Metropolis dynamics of binary sequences without 1101 or 111

Each site of an infinite chain holds 0 or 1. There may be no string 1101 and no string 111. A configuration's weight has a factor 2 for each 1. Each site flips at the rate min(1, new weight/old weight). Bound the generator's gap Δ in equilibrium.

All bounds are rounded outwards (lower ones down, upper ones up). The percentage width comes from the printed bounds.

Minus the generator is H = Σhᵢ, where hᵢ flips site i (the dot), and is a projector times the sum g of its two rates:
context | 0 → 1 | 1 → 0 | g
000·000 000·001 000·010 000·011 000·100 001·000 001·001 010·000 010·001 010·010 010·011 010·100 100·000 100·001 100·010 100·011 and 3 more | 1 | 1/2 | 3/2
Elsewhere its value is forced.
The moves connect all fillings of 3 or more sites, so only constants are invariant.

Path coupling gives Δ ≥ κ if a one-site difference between two copies always heals faster, by κ, than it spreads. It spreads to a neighbour at the difference of that neighbour's two flip rates. The worst contexts, one for each net rate:
context | healing rate | spreading rates at offsets −3,−2,−1,1,2,3 | net
000000·000000 | 3/2 | 0, 0, 0, 0, 0, 0 | 3/2
000000·001000 | 3/2 | 0, 0, 0, 1, 0, 0 | 1/2
000000·010000 | 3/2 | 0, 0, 1, 1, 0, 0 | −1/2
000000·100000 | 3/2 | 0, 0, 1, 0, 1, 1 | −3/2
000100·100000 | 3/2 | 0, 1, 1, 0, 1, 1 | −5/2
So it fails.

On 2 free sites (in parentheses) between fixed ones, the nonzero blocks of H are
000(00,01,10,11)000 (and 5 more with this spectrum): [[4,−2,−2,0], [−1,3,0,−2], [−1,0,3,−2], [0,−1,−1,2]]/2, eigenvalues 0, 3/2 (×2), 3
000(00,01,10)010 (and 16 more with this spectrum): [[4,−2,−2], [−1,1,0], [−1,0,1]]/2, eigenvalues 0, 1/2, 5/2
000(00,10)101 (and 12 more with this spectrum): [[2,−2], [−1,1]]/2, eigenvalues 0, 3/2

On 3 free sites, the slowest blocks of H are
000(000,001,010,100,101,110)010 (and 5 more with this spectrum): [[6,−2,−2,−2,0,0], [−1,3,0,0,−2,0], [−1,0,3,0,0,−2], [−1,0,0,5,−2,−2], [0,−1,0,−1,2,0], [0,0,−1,−1,0,2]]/2, eigenvalues 0, 1/2, 3/2, 2, 5/2, …
000(000,001,010,100,101)100 (and 6 more with this spectrum): [[6,−2,−2,−2,0], [−1,3,0,0,−2], [−1,0,1,0,0], [−1,0,0,3,−2], [0,−1,0,−1,2]]/2, characteristic polynomial x(2x − 3)(4x³ − 24x² + 37x − 11), eigenvalues 0, 0.389, 3/2, 1.91, 3.70
000(000,010,100)101 (and 12 more with this spectrum): [[4,−2,−2], [−1,1,0], [−1,0,1]]/2, eigenvalues 0, 1/2, 5/2
001(000,001,010,100)010 (and 5 more with this spectrum): [[6,−2,−2,−2], [−1,1,0,0], [−1,0,1,0], [−1,0,0,1]]/2, eigenvalues 0, 1/2 (×2), 7/2

The transfer matrix on 000, 001, 010, 011, 100, 101, 110 is [[1,2,0,0,0,0,0], [0,0,1,2,0,0,0], [0,0,0,0,1,2,0], [0,0,0,0,0,0,1], [1,2,0,0,0,0,0], [0,0,1,2,0,0,0], [0,0,0,0,1,0,0]]. From x³(x⁴ − x³ − 2x² − 4) = 0 its top eigenvalue is 2.245, with left vector (1, 2, 1.477, 2.955, 1.245, 1.316, 1.316) and right (1, 0.6223, 1, 0.1985, 1, 0.6223, 0.4455). Unrounded, these give P(0000) = 0.064, P(0001) = 0.080, P(0010) = 0.128, P(0011) = 0.051, P(0100) = 0.095, P(0101) = 0.118, P(0110) = 0.084, P(1000) = 0.080, P(1001) = 0.099, P(1010) = 0.084, P(1011) = 0.033, P(1100) = 0.084.

Upper bounds. A test function Σₓe^(ikx)uₓ gives Δ ≤ f/S, its Dirichlet form over its variance, per site. Below, [w] is 1 where the string w occurs and 0 elsewhere. For u = [01] at k = π, f sums probability × rate × |change|² over one direction of each move that contributes: (1→0)1 0.0843 × 1/2 × 4; 0(1→0)0 0.212 × 1/2 × 1. S is the Fourier sum of the covariances at all distances, and both come from unrounded values. The best few distinct bounds from each length of string, with k the best multiple of π/2 or π/3 for each u:
u | mean | covariance at distance 0, 1, … | k | S | f | Δ ≤
[0] | 0.619 | 0.236, −0.0608, −0.0273 | π | 0.4015 | 0.1904 | 0.475
[01] | 0.297 | 0.209, −0.0880, 0.0298 | π | 0.666 | 0.275 | 0.413
[10] | 0.297 | 0.209, −0.0880, −0.00369 | 2π/3 | 0.3300 | 0.2326 | 0.705
[010] | 0.212 | 0.167, −0.0451, 0.0392 | π | 0.4015 | 0.1904 | 0.475
[101] | 0.118 | 0.104, −0.0139, 0.0329 | π | 0.2693 | 0.1645 | 0.611
[0101] | 0.118 | 0.104, −0.0139, 0.0329, −0.0139 | π | 0.2693 | 0.1645 | 0.611
Optimizing u on 4, 5, 6, 7, 9 sites (5, 9, 16, 28, 86 parameters, 0.07 s) gives Δ ≤ 0.398, 0.382, 0.378, 0.373, 0.372 at k = π.

Lower bounds. Let εₘ be the least nonzero level of m consecutive terms with the worst fixed boundary. Terms more than 3 apart commute, so their products are ≥ 0, and ‖h‖ ≤ 3/2. Squaring the block and adding its translates, as Knabe did, then gives Δ ≥ (mεₘ − 3² × 3/2)/(m − 3), which no length below makes positive. More flexibly, a semidefinite program makes Σᵢⱼhᵢhⱼ/(m − |i − j|) − γΣhᵢ/m + Y⊗1 − 1⊗Y ≥ 0 on the block, where Y acts on the excited states of m − 1 terms, within each class of strings that they connect. Over all translates Y cancels and only distant products are missing, so H² ≥ γH and Δ ≥ γ.
m | largest matrix | εₘ ≥ | that boundary | unknowns in Y | γ | seconds
4 | 12 | 0.3382 | 001…010 | 380 | fails (≈ −0.16) | 0.1
5 | 21 | 0.3382 | 001…101 | 1297 | 0.268 | 0.7
6 | 37 | 0.3564 | 001…010 | 4220 | 0.335 | 14
7 | 65 | 0.3564 | 001…101 | – | not run | 0.04
8 | 114 | 0.3661 | 001…010 | – | not run | 0.1
9 | 200 | 0.3661 | 001…101 | – | not run | 0.4

What mattered at m = 5. Each version of that inequality is limited by a worst block state (uncertified), whose products at distance 0, 1, … add up to about the best γ, in units of its energy. With Y = 0 it has ≈0, 32, 11, 4, 53% of its energy on successive terms, whereas Y forces equal shares.
version | % of its energy in the leading contexts | products by distance | γ
Y = 0 | 100·100: 42, 010·100: 29, 001·001: 8, 000·100: 8, the rest: 13 | 1.500, −0.113, −0.324, −1.372, ≈0 | none
no products beyond distance 3 | 010·100: 20, 100·100: 19, 000·100: 12, 100·010: 10, the rest: 39 | 1.500, −0.230, −0.612, −0.701 | none
full | 010·100: 21, 100·100: 17, 000·100: 13, 010·010: 9, the rest: 40 | 1.500, −0.330, −0.282, −0.705, 0.085 | 0.268

So 0.335 ≤ Δ ≤ 0.372, a width of 9.9% of the upper bound.